A massless particle in a cored Dehnen halo: local-energy bounds for a nonlocal operator

In the continuum in three dimensions (ħ = c = 1), H = |p| + V(r), where |p| = √(−∇²) and V = −15(1 + 2r)/(1 + r)². Bound the lowest level E for ℓ = 0, ℓ = 1 and ℓ = 3. Gaps are relative to the binding energy.

Bounds are rounded outwards (lower ones down, upper ones up). Gaps come from the printed numbers.

Dividing out r^ℓ turns each sector into the radial problem in D = 3 + 2ℓ dimensions. The kernel of |p| is negative off the diagonal, so Barta's inequality survives: E ≥ inf L, with L = V + (|p|ψ)/ψ, for any positive ψ. Take ψ = z^h Q(z), with z = a²/(a² + r²), h = (D + 1)/2 and a polynomial Q. Since z^h is the Poisson kernel, |p| acts on it by a derivative in a, and further derivatives give |p|z^(h+j) = z^h Tⱼ(z)/a, with T₀ = 2hz − 1 and Tⱼ₊₁ = Tⱼ + [Tⱼ/2 − (1 − z)(hTⱼ + zTⱼ′)]/(h + j). For each number of terms, a is chosen anew and linear programs choose Q, which is rounded to integers, and interval arithmetic proves each infimum. The tables show L at a few radii, the Ritz upper bound from the same functions, and the gap between the two bounds.

For ℓ = 0, D = 3, and the recursion starts with T₀ = −1 + 4z, T₁ = −1/4 − 2z + 6z², T₂ = −1/8 − z/2 − 3z² + 8z³ and T₃ = −5/64 − z/4 − 3z²/4 − 4z³ + 10z⁴.
- a = 0.8 and Q = 1 give L = V + (−5 + 20z)/4 ≥ −11.25, tightest at r = 0. This ψ has ⟨|p|⟩ = 15/8 and ⟨V⟩ ≈ −12.652.
- a = 0.8 and Q = 2 + z give L = V + (−45 + 120z + 120z²)/(16Q) ≥ −10.98, tightest at r ≈ 0.61.
- a = 0.5 and Q = 7 − 9z + 4z² give L = V + (−21 + 176z − 264z² + 128z³)/(2Q) ≥ −10.957, tightest at r ≈ 0.73.
- a = 0.8 and Q = 4 + 179z − 187z² + 75z³ give L = V + (−9995 − 85520z + 505200z² − 574720z³ + 240000z⁴)/(256Q) ≥ −10.876, tightest at r ≈ 0, 0.47 and 0.75.
- a = 0.8 and Q = 6 + 265z − 241z² + 40z³ + 51z⁴ − 12z⁵ give L ≥ −10.8738, tightest at r ≈ 0.41 and 0.87.
terms | L(0.1) | L(0.3) | L(0.6) | L(1.2) | L(3) | lower | upper | gap | lower bound's time
1 | −11.20 | −11.07 | −10.94 | −10.25 | −7.48 | −11.25 | −10.777 | 4.3% | 6 ms
2 | −10.91 | −10.89 | −10.97 | −10.45 | −7.67 | −10.98 | −10.850 | 1.2% | 0.1 s
3 | −10.489 | −10.947 | −10.933 | −10.566 | −7.78 | −10.957 | −10.8485 | 1.0% | 0.2 s
4 | −10.859 | −10.866 | −10.874 | −10.813 | −10.087 | −10.876 | −10.8642 | 0.11% | 0.2 s
6 | −10.8570 | −10.8673 | −10.8685 | −10.8321 | −10.160 | −10.8738 | −10.86427 | 0.087% | 0.3 s
With up to eight terms Ritz reaches −10.86429, which leaves a gap of 0.087% of the binding energy, itself about 10.9.

For ℓ = 1, D = 5, and the recursion starts with T₀ = −1 + 6z, T₁ = −1/6 − 2z + 8z², T₂ = −1/16 − 3z/8 − 3z² + 10z³ and T₃ = −1/32 − 3z/20 − 3z²/5 − 4z³ + 12z⁴.
- a = 0.8 and Q = 1 give L = V + (−5 + 30z)/4 ≥ −9.58, tightest at r ≈ 0.95. This ψ has ⟨|p|⟩ = 25/8 and ⟨V⟩ ≈ −12.433.
- a = 1 and Q = 3 + 7z give L = V + (−25 + 24z + 336z²)/(6Q) ≥ −9.433, tightest at r ≈ 0.95.
- a = 1 and Q = 1 + 54z − 57z² + 27z³ give L = V + (−1165 − 13548z + 93888z² − 108480z³ + 51840z⁴)/(160Q) ≥ −9.368, tightest at r ≈ 0 and 0.76.
- a = 0.8 and Q = 5 + 432z − 1212z² + 1557z³ − 1005z⁴ + 265z⁵ give L ≥ −9.3387, tightest at r ≈ 0.61 and 1.1.
- With three terms the search removed under 15% of the error, so no bound is listed.
terms | L(0.15) | L(0.4) | L(0.8) | L(2) | L(4) | lower | upper | gap | lower bound's time
1 | −8.75 | −9.03 | −9.54 | −8.55 | −6.36 | −9.58 | −9.308 | 2.9% | 6 ms
2 | −9.331 | −9.249 | −9.410 | −8.589 | −6.496 | −9.433 | −9.326 | 1.1% | 0.1 s
4 | −9.313 | −9.312 | −9.367 | −8.914 | −8.001 | −9.368 | −9.3327 | 0.38% | 0.2 s
6 | −9.3106 | −9.3371 | −9.3362 | −9.089 | −8.367 | −9.3387 | −9.33278 | 0.063% | 0.3 s
With up to eight terms Ritz reaches −9.33279, which leaves a gap of 0.063% of the binding energy, itself about 9.33.

For ℓ = 3, D = 9, and the recursion starts with T₀ = −1 + 10z, T₁ = −1/10 − 2z + 12z², T₂ = −1/40 − z/4 − 3z² + 14z³ and T₃ = −1/112 − z/14 − 3z²/7 − 4z³ + 16z⁴.
- a = 1.2 and Q = 1 give L = V + (−5 + 50z)/6 ≥ −7.5, tightest at r = 0. This ψ has ⟨|p|⟩ = 15/4 and ⟨V⟩ ≈ −10.8858.
- a = 1.2 and Q = 2 + z give L = V + (−7 + 60z + 40z²)/(4Q) ≥ −7.26, tightest at r ≈ 0 and 1.4.
- a = 1 and Q = 19 − 32z + 17z² give L = V + (−649 + 9990z − 17400z² + 9520z³)/(40Q) ≥ −7.17, tightest at r ≈ 0.74 and 1.3.
- a = 1.2 and Q = 6 + 43z − 74z² + 39z³ give L = V + (−4927 − 5760z + 403920z² − 667520z³ + 349440z⁴)/(672Q) ≥ −7.154, tightest at r ≈ 0.79 and 1.4.
- a = 1.2 and Q = 4 + 472z − 1072z² + 1143z³ − 636z⁴ + 168z⁵ give L ≥ −7.148, tightest at r ≈ 0.79 and 1.4.
terms | L(0.2) | L(0.6) | L(1.2) | L(2.5) | L(6) | lower | upper | gap | lower bound's time
1 | −7.31 | −7.06 | −7.20 | −6.62 | −4.49 | −7.5 | −7.135 | 5.1% | 10 ms
2 | −7.08 | −6.94 | −7.24 | −6.70 | −4.55 | −7.26 | −7.135 | 1.8% | 0.2 s
3 | −6.145 | −7.132 | −7.168 | −6.638 | −4.519 | −7.17 | −7.1378 | 0.45% | 0.2 s
4 | −6.965 | −7.132 | −7.151 | −6.813 | −4.884 | −7.154 | −7.1405 | 0.19% | 0.2 s
6 | −7.0641 | −7.1355 | −7.1462 | −6.937 | −5.917 | −7.148 | −7.14069 | 0.10% | 0.4 s
With up to eight terms Ritz reaches −7.14069, which leaves a gap of 0.10% of the binding energy, itself about 7.14.

The step from ℓ = 0 to ℓ = 1 is between 1.525 and 1.542.